Grand potential of free fermions on the square-kagome lattice at T = 1

The infinite square-kagome lattice has sites A to F in each cell (r₁,r₂). The bonds are A–B, A–C, A–D, A–F(0,−1), B–C(1,0), B–E, B–F(0,−1), C–D, C–E(−1,0), D–E, D–F, E–F and their translates, where a bare letter means cell 0. Spinless fermions hop with the one-particle matrix h, whose elements are −1 on every bond, with site energies 1 on A, B, D, E and −1 on C, F measured from the chemical potential. With Boltzmann's constant 1, bound W = 1/6 − T ln 2 − Ω, where Ω is the grand potential per site.

Bounds are rounded outwards (lower ones down, upper ones up), and the gaps between them come from the printed numbers.

Over h's eigenvalues ε, Ω = ⟨ε⟩/2 − T⟨ln 2cosh(ε/2T)⟩. So W is the mean of g(x) = ln cosh((1/2)√x) over the spectrum of x = h². As a sum of T ln(1 + x/ν²) over Matsubara frequencies ν, g has derivatives of alternating sign. The largest absolute row sum of h is 5, so x ≤ 25.

Summing the squares in a row of hᵏ gives the diagonal of h²ᵏ.
At A, B, D and E, h²: 5×1² = 5; h⁴: 5² + 2² + 10×1² = 39; h⁶: 2×10² + 2×7² + 5² + 3×2² + 16×1² = 351; h⁸: 39² + 26² + 2×14² + 2×12² + 4×9² + 2×8² + 4×3² + 11×2² + 14×1² = 3423.
At C and F, h²: 5×1² = 5; h⁴: 5² + 12×1² = 37; h⁶: 9² + 4×7² + 4×3² + 6×2² + 8×1² = 345; h⁸: 37² + 8×14² + 4×12² + 2×6² + 8×3² + 6×2² + 12×1² = 3693.

For k = 0, 1, …, the moments mₖ = ⟨xᵏ⟩ begin 1, 5, 115/3, 349, 3513, 113495/3, 1285675/3, 15167839/3. The means of (25 − x)xᵏ begin 20, 260/3, 1828/3, 5212, 149980/3, 1551700/3.

A Gauss, Radau or Lobatto rule replaces the spectrum by a few weighted nodes with the same moments up to order K, fixing none, one or both ends of x's range as nodes. The others are the roots of a polynomial that is orthogonal under the weight which vanishes at those ends. The rule integrates a Hermite interpolant of g, whose remainder has one sign, so rules with a node at 0 give lower bounds and the others upper bounds.
K = 1: Lobatto gives (4/5) g(0) + (1/5) g(25), so W ≥ 0.362.
   Gauss gives g(5), so W ≤ 0.527.
K = 2: Radau gives (8/23) g(0) + (15/23) g(23/3), so W ≥ 0.490.
   Radau gives (30/31) g(13/3) + (1/31) g(25) ≈ 0.450 + 0.059, so W ≤ 0.509.
K = 3: Lobatto gives 0.3069 g(0) + 0.6860 g(457/65) + (31/4380) g(25) ≈ 0 + 0.4807 + 0.0128, so W ≥ 0.4935.
   Gauss, from the roots of 15x² − 177x + 310, gives 0.6197 g(2.139) + 0.38034 g(9.6608) ≈ 0.15274 + 0.34408, so W ≤ 0.4969.
K = 4: Radau, from the roots of 155x² − 2355x + 7236, gives 0.1938 g(0) + 0.57234 g(4.2761) + 0.233810 g(10.9175) ≈ 0 + 0.26320 + 0.23264, so W ≥ 0.49584.
   Radau, from the roots of 5x² − 55x + 86, gives 0.5724 g((55 − 3√145)/10) + 0.42615 g((55 + 3√145)/10) + (2/1377) g(25) ≈ 0.125601 + 0.368153 + 0.002634, so W ≤ 0.49639.
K = 5: Lobatto, from the roots of 526x² − 7567x + 21569, gives 0.1782 g(0) + 0.550728 g(3.91683) + 0.270750 g(10.4691) + 0.0003353 g(25) ≈ 0 + 0.234525 + 0.260796 + 0.000608, so W ≥ 0.49592.
   Gauss, from the roots of 1052x³ − 20199x² + 98853x − 87118, gives 0.395638 g(1.12456) + 0.462080 g(6.20139) + 0.142282 g(11.8746) ≈ 0.05319 + 0.29186 + 0.15099, so W ≤ 0.49604.
K = 6: Radau, from the roots of 87118x³ − 2064776x² + 14142987x − 25517309, gives 0.1390 g(0) + 0.439106 g(2.84206) + 0.34642 g(8.0394) + 0.0754342 g(12.8194) ≈ 0 + 0.140408 + 0.270756 + 0.084829, so W ≥ 0.495993.
   Radau, from the roots of 1549333x³ − 28084981x² + 127291697x − 99697779, gives 0.3620926 g(0.9860930) + 0.463113 g(5.70739) + 0.174703 g(11.4337) + 9.109×10⁻⁵ g(25) ≈ 0.0429105 + 0.2728266 + 0.1801146 + 0.0001652, so W ≤ 0.496017.

Gaps are relative to the last row's midpoint, W ≈ 0.496.
K | W ≥ | W ≤ | gap/W
6 | 0.495993 | 0.496017 | 0.0048%
7 | 0.4959967 | 0.4960011 | 0.00089%
8 | 0.49600000 | 0.49600066 | 0.00013%
9 | 0.49600010 | 0.49600025 | 3.0×10⁻⁵%
These rules and 20 exact moments took 0.3 s. The high-temperature series begins 5/8 − 115/576 + 349/2880 − 19907/215040 ≈ 0.4540. At K = 8, knowing only x ≤ 50 gives W ≤ 0.49600083, and having no ceiling W ≤ 0.49600108, which multiply the gap by 1.3 and 1.6.

Now reverse the hopping's sign on the C–E(−1,0) bonds.
At A and D, h²: 5×1² = 5; h⁴: 5² + 2² + 10×1² = 39; h⁶: 2×10² + 2×7² + 5² + 4² + 2×2² + 16×1² = 363.
At B and E, h²: 5×1² = 5; h⁴: 5² + 3² + 2² + 9×1² = 47; h⁶: 12² + 10² + 2×9² + 7² + 4² + 2² + 16×1² = 491.
At C, h²: 5×1² = 5; h⁴: 5² + 12×1² = 37; h⁶: 2×9² + 2×7² + 5² + 2×3² + 4×2² + 10×1² = 329.
At F, h²: 5×1² = 5; h⁴: 5² + 12×1² = 37; h⁶: 9² + 4×7² + 2×3² + 4×2² + 10×1² = 321.
The moments become 1, 5, 41, 393, 12043/3, 126655/3, …, first differing at m₂. With the same K for both models, it takes K = 3 to prove that this raises Ω, by W ≤ 0.4907 against the old bound, W ≥ 0.4935.